A wire network of eight cells at flux 3/10 per square

· 1 1 2 ·
· 3 4 4 5
6 6 7 8 ·

Equal digits mark the unit squares of one cell, and thin wires follow the cells' outlines. With f = 3/10 flux quanta per square, bound the lowest eigenvalue λ of (−i d/ds − a)², where a is the vector potential along a wire and junctions are Kirchhoff. In a superconductor, λ sets the Little–Parks shift of Tc.

Bounds are rounded outwards (lower ones down, upper ones up). Percentages come from the printed bounds.

From the picture's lower left corner, the junctions are at A(3, 3), B(1, 2), C(2, 2), D(3, 2), E(4, 2), F(1, 1), G(2, 1), H(3, 1), I(4, 1), J(2, 0), K(3, 0). A ring of length P whose flux is δ from an integer costs at least (2πδ/P)². Share out each wire's kinetic energy among rings:

cells enclosed | wires | P | flux | level | share | share×level ≥
1 | AB AD BC CD | 6 | 3/5 | 4π²/225 | 2/5 | 0.070
2 | AD AE DE | 4 | 3/10 | 9π²/400 | 2/5 | 0.088
3 | BC BF CG FG | 4 | 3/10 | 9π²/400 | 3/10 | 0.066
4 | CD CG DE EI GH HI | 6 | 3/5 | 4π²/225 | 1/10 | 0.017
5 | EI EI′ | 4 | 3/10 | 9π²/400 | 2/5 | 0.088
6 | FG FJ GJ | 6 | 3/5 | 4π²/225 | 1/2 | 0.087
7 | GH GJ HK JK | 4 | 3/10 | 9π²/400 | 3/10 | 0.066
8 | HI HK IK | 4 | 3/10 | 9π²/400 | 3/10 | 0.066
1, 2, 4 | AB AE BC CG EI GH HI | 10 | 3/2 | π²/100 | 1/10 | 0.009
1, 3, 4 | AB AD BF DE EI FG GH HI | 10 | 3/2 | π²/100 | 1/5 | 0.019
3, 6, 7, 8 | BC BF CG FJ GH HI IK JK | 12 | 3/2 | π²/144 | 1/5 | 0.013
4, 5, 7, 8 | CD CG DE EI′ GJ IK JK | 10 | 3/2 | π²/100 | 1/5 | 0.019
1, 2, 3, 6, 7, 8 | AB AE BF CD CG DE FJ GH HI IK JK | 18 | 12/5 | 4π²/2025 | 1/10 | 0.001
1, 2, 3, 4, 5, 6, 7, 8 | AB AE BF EI′ FJ IK JK | 16 | 33/10 | 9π²/6400 | 1/5 | 0.002

No wire's shares may exceed 1 in all, and each wire collects share×level from every ring through it. The phase θ is for later.

wire | cells beside it | ℓ | θ = 2πf∫x dy | share used | cost per probability
AB | 1 | 3 | −3π/5 | 1 | 0.070 + 0.009 + 0.019 + 0.001 + 0.002 = 0.101
AD | 1, 2 | 1 | −9π/5 | 1 | 0.070 + 0.088 + 0.019 = 0.177
AE | 2 | 2 | −12π/5 | 4/5 | 0.088 + 0.009 + 0.001 + 0.002 = 0.100
BC | 1, 3 | 1 | 0 | 1 | 0.070 + 0.066 + 0.009 + 0.013 = 0.158
BF | 3 | 1 | −3π/5 | 1 | 0.066 + 0.019 + 0.013 + 0.001 + 0.002 = 0.101
CD | 1, 4 | 1 | 0 | 4/5 | 0.070 + 0.017 + 0.019 + 0.001 = 0.107
CG | 3, 4 | 1 | −6π/5 | 1 | 0.066 + 0.017 + 0.009 + 0.013 + 0.019 + 0.001 = 0.125
DE | 2, 4 | 1 | 0 | 1 | 0.088 + 0.017 + 0.019 + 0.019 + 0.001 = 0.144
EI | 4, 5 | 1 | −12π/5 | 4/5 | 0.017 + 0.088 + 0.009 + 0.019 = 0.133
EI′ | 5 | 3 | −3π | 4/5 | 0.088 + 0.019 + 0.002 = 0.109
FG | 3, 6 | 1 | 0 | 1 | 0.066 + 0.087 + 0.019 = 0.172
FJ | 6 | 4 | 0 | 1 | 0.087 + 0.013 + 0.001 + 0.002 = 0.103
GH | 4, 7 | 1 | 0 | 1 | 0.017 + 0.066 + 0.009 + 0.019 + 0.013 + 0.001 = 0.125
GJ | 6, 7 | 1 | −6π/5 | 1 | 0.087 + 0.066 + 0.019 = 0.172
HI | 4, 8 | 1 | 0 | 1 | 0.017 + 0.066 + 0.009 + 0.019 + 0.013 + 0.001 = 0.125
HK | 7, 8 | 1 | −9π/5 | 3/5 | 0.066 + 0.066 = 0.132
IK | 8 | 2 | −12π/5 | 1 | 0.066 + 0.013 + 0.019 + 0.001 + 0.002 = 0.101
JK | 7 | 1 | 0 | 1 | 0.066 + 0.013 + 0.019 + 0.001 + 0.002 = 0.101

The cheapest wire bounds the whole, so λ ≥ 0.100, set by AE. From above, London's trial state has constant modulus. If its phase winds (1, 0, 0, 1, 0, 1, 0, 0) times around the cells, its loop currents 2πj obey Kirchhoff's equations, with lengths as resistances and winding − flux as the source:

6j₁ − j₂ − j₃ − j₄ = 1 − 3/5
−j₁ + 4j₂ − j₄ = −3/10
−j₁ + 4j₃ − j₄ − j₆ = −3/10
−j₁ − j₂ − j₃ + 6j₄ − j₅ − j₇ − j₈ = 1 − 3/5
−j₄ + 4j₅ = −3/10
−j₃ + 6j₆ − j₇ = 1 − 3/5
−j₄ − j₆ + 4j₇ − j₈ = −3/10
−j₄ − j₇ + 4j₈ = −3/10

Thus j ≈ (0.0523, −0.0576, −0.0463, 0.0174, −0.0706, 0.0453, −0.0821, −0.0912), and Σj×(right side) ≈ 0.1503. Times 4π², over the total length 27, this gives λ ≤ 0.2198. The windings (1, 0, 0, 1, 0, 0, 0, 0) give the next-lowest value, 0.3597.

Solving on each wire gives an exact count. The levels below k² number Σ⌊kℓ/π⌋ plus the negative pivots of the Hermitian matrix with diagonal Σ cot kℓ and off-diagonals −Σexp(iθ)/sin kℓ.

Here every kℓ is below π, so only the pivots count.

k | pivots, A to K | count
0.4462 | 3.13, 4.08, 4.96, 3.62, 3.20, 2.17, 4.34, 5.04, 2.35, 2.30, 0.0033 | 0
0.4463 | 3.13, 4.08, 4.95, 3.62, 3.20, 2.17, 4.34, 5.03, 2.35, 2.29, −0.0047 | 1

The count gives 0.199094 ≤ λ ≤ 0.199184. The rings reach 50% of that upper bound, and London's exceeds it by 10%.

The three methods at this and other fields:

flux f | rings' bound, best shares | λ | London's bound | windings
1/20 | 0.0224 | 0.0312 to 0.0313 | 0.0317 | (0, 0, 0, 0, 0, 0, 0, 0)
1/10 | 0.0554 | 0.115 to 0.116 | 0.127 | (0, 0, 0, 0, 0, 0, 0, 0)
1/5 | 0.0986 | 0.190 to 0.191 | 0.226 | (0, 0, 0, 1, 0, 1, 0, 0)
3/10 | 0.106 | 0.199094 to 0.199184 | 0.220 | (1, 0, 0, 1, 0, 1, 0, 0)
2/5 | 0.0563 | 0.203 to 0.204 | 0.333 | (1, 0, 0, 1, 0, 1, 0, 1)
1/2 | 0.154 | 0.221 to 0.222 | 0.426 | (1, 0, 1, 1, 0, 1, 0, 1)